Three to six bosons with gravity and Yukawa repulsion in two dimensions: energy bounds

N bosons move in the two-dimensional continuum at zero total momentum, with H = Σpᵢ²/2m + Σv(rᵢⱼ) and
v(r) = −1/r + exp(−0.5r)/r.
Units are ħ = m = 1. Bound the ground-state energy E for N = 3 to 6, and decide which clusters are stable.

Bounds and ranges are rounded outwards (lower ends down, upper ends up), with pair levels rounded down, and ⟨h⟩ and its terms up. Percentages come from the printed numbers, and those after ≤ are rounded up.

Pair bounds. E is at least the number of pairs times the lowest level of h = −a∇² + v. Dropping each pair's overall motion gives a = 1/(N − 1); the Hall–Post identity Σ(pᵢ − pⱼ)² = NΣpᵢ² − (Σpᵢ)² drops nothing and gives a = 2/N. From above, exp(−Σrᵢⱼ²/2Ns) gives each pair ⟨h⟩ = a/2s + ⟨v⟩. Percentages are gaps to the best upper bound, relative to its size.

N = 3. With a = 0.5, E ≥ 3 × (−0.23900) = −0.71700 (8.6%); with a ≈ 0.6667, E ≥ 3 × (−0.22092) = −0.66276 (0.39%, 0.02 s). At s = 5.14, E ≤ 3 × (0.06486 − 0.28273) = −0.65361; a function of Σrᵢⱼ² reaches −0.65916.

N = 4. With a ≈ 0.3333, E ≥ 6 × (−0.26359) = −1.58154 (11%); with a = 0.5, E ≥ 6 × (−0.23900) = −1.43400 (0.47%, 0.01 s). At s = 3.95, E ≤ 6 × (0.06330 − 0.29961) = −1.41786; a function of Σrᵢⱼ² reaches −1.42490.

N = 5. With a = 0.25, E ≥ 10 × (−0.2803) = −2.8030 (11%); with a = 0.4, E ≥ 10 × (−0.2527) = −2.5270 (0.52%, 0.02 s). At s = 3.24, E ≤ 10 × (0.06173 − 0.31198) = −2.50250; a function of Σrᵢⱼ² reaches −2.51080.

N = 6. With a = 0.2, E ≥ 15 × (−0.2927) = −4.3905 (12%); with a ≈ 0.3333, E ≥ 15 × (−0.2636) = −3.9540 (0.48%, 0.02 s). At s = 2.77, E ≤ 15 × (0.06017 − 0.32153) = −3.92040; a function of Σrᵢⱼ² reaches −3.92980.

Upper bounds from sums of K Gaussians exp(−Σcᵢⱼrᵢⱼ²), symmetrized as needed:
system | K | E ≤ | gap to the best lower bound | time
N = 3 | 1 | −0.6536 | 1.4% | 0.01 s
N = 3 | 4 | −0.6602 | 0.39% | 0.1 s
N = 3 | 12 | −0.6602 | 0.39% | 0.6 s
N = 3 | 32 | −0.6602 | 0.39% | 2.6 s
N = 4 | 1 | −1.417 | 1.2% | 0.01 s
N = 4 | 4 | −1.4273 | 0.47% | 0.4 s
N = 4 | 10 | −1.4273 | 0.47% | 2.0 s
N = 4 | 24 | −1.4273 | 0.47% | 11 s
N = 5 | 1 | −2.502 | 0.99% | 0.04 s
N = 5 | 2 | −2.514 | 0.52% | 0.8 s
N = 5 | 6 | −2.514 | 0.52% | 6.2 s
N = 5 | 14 | −2.514 | 0.52% | 37 s
N = 6 | 1 | −3.920 | 0.86% | 0.2 s
N = 6 | 2 | −3.935 | 0.48% | 8.7 s
N = 6 | 4 | −3.935 | 0.48% | 41 s
N = 6 | 7 | −3.935 | 0.48% | 132 s
Temple's inequality is not used, as it needs ⟨H²⟩, which for this potential and these states was not available in closed form.

Uncertified moments, in h's lowest level / in the last trial state:
N | ⟨T⟩ | rms r | R: probability of r < R
3 | 0.1907 / 0.1918 | 3.352 / 3.307 | 0.95: 0.099 / 0.095; 2.6: 0.504 / 0.498; 6.1: 0.949 / 0.956
4 | 0.3722 / 0.3752 | 2.927 / 2.875 | 0.84: 0.100 / 0.094; 2.3: 0.509 / 0.501; 5.3: 0.949 / 0.958
5 | 0.6054 / 0.6109 | 2.643 / 2.593 | 0.76: 0.099 / 0.092; 2.1: 0.514 / 0.504; 4.8: 0.950 / 0.960
6 | 0.8872 / 0.8958 | 2.436 / 2.389 | 0.7: 0.098 / 0.091; 1.9: 0.500 / 0.489; 4.4: 0.949 / 0.960
Dividing ⟨h⟩'s excess by h's even-parity gap bounds the chance that a pair is outside that level: (−0.220066 + 0.22092)/0.14401 ≤ 0.60% for N = 3, (−0.237883 + 0.23900)/0.14724 ≤ 0.76% for N = 4, (−0.25140 + 0.2527)/0.1484 ≤ 0.88% for N = 5 and (−0.26233 + 0.2636)/0.1485 ≤ 0.86% for N = 6.

Results. Two particles have energy in [−0.19487, −0.19486]. For N = 3, −0.66276 ≤ E ≤ −0.6602: it is 0.4653 to 0.4679 below its lowest break-up threshold. For N = 4, −1.43400 ≤ E ≤ −1.4273: it is 0.7645 to 0.7738 below its lowest break-up threshold. For N = 5, −2.5270 ≤ E ≤ −2.514: it is 1.080 to 1.100 below its lowest break-up threshold. For N = 6, −3.9540 ≤ E ≤ −3.935: it is 1.408 to 1.440 below its lowest break-up threshold.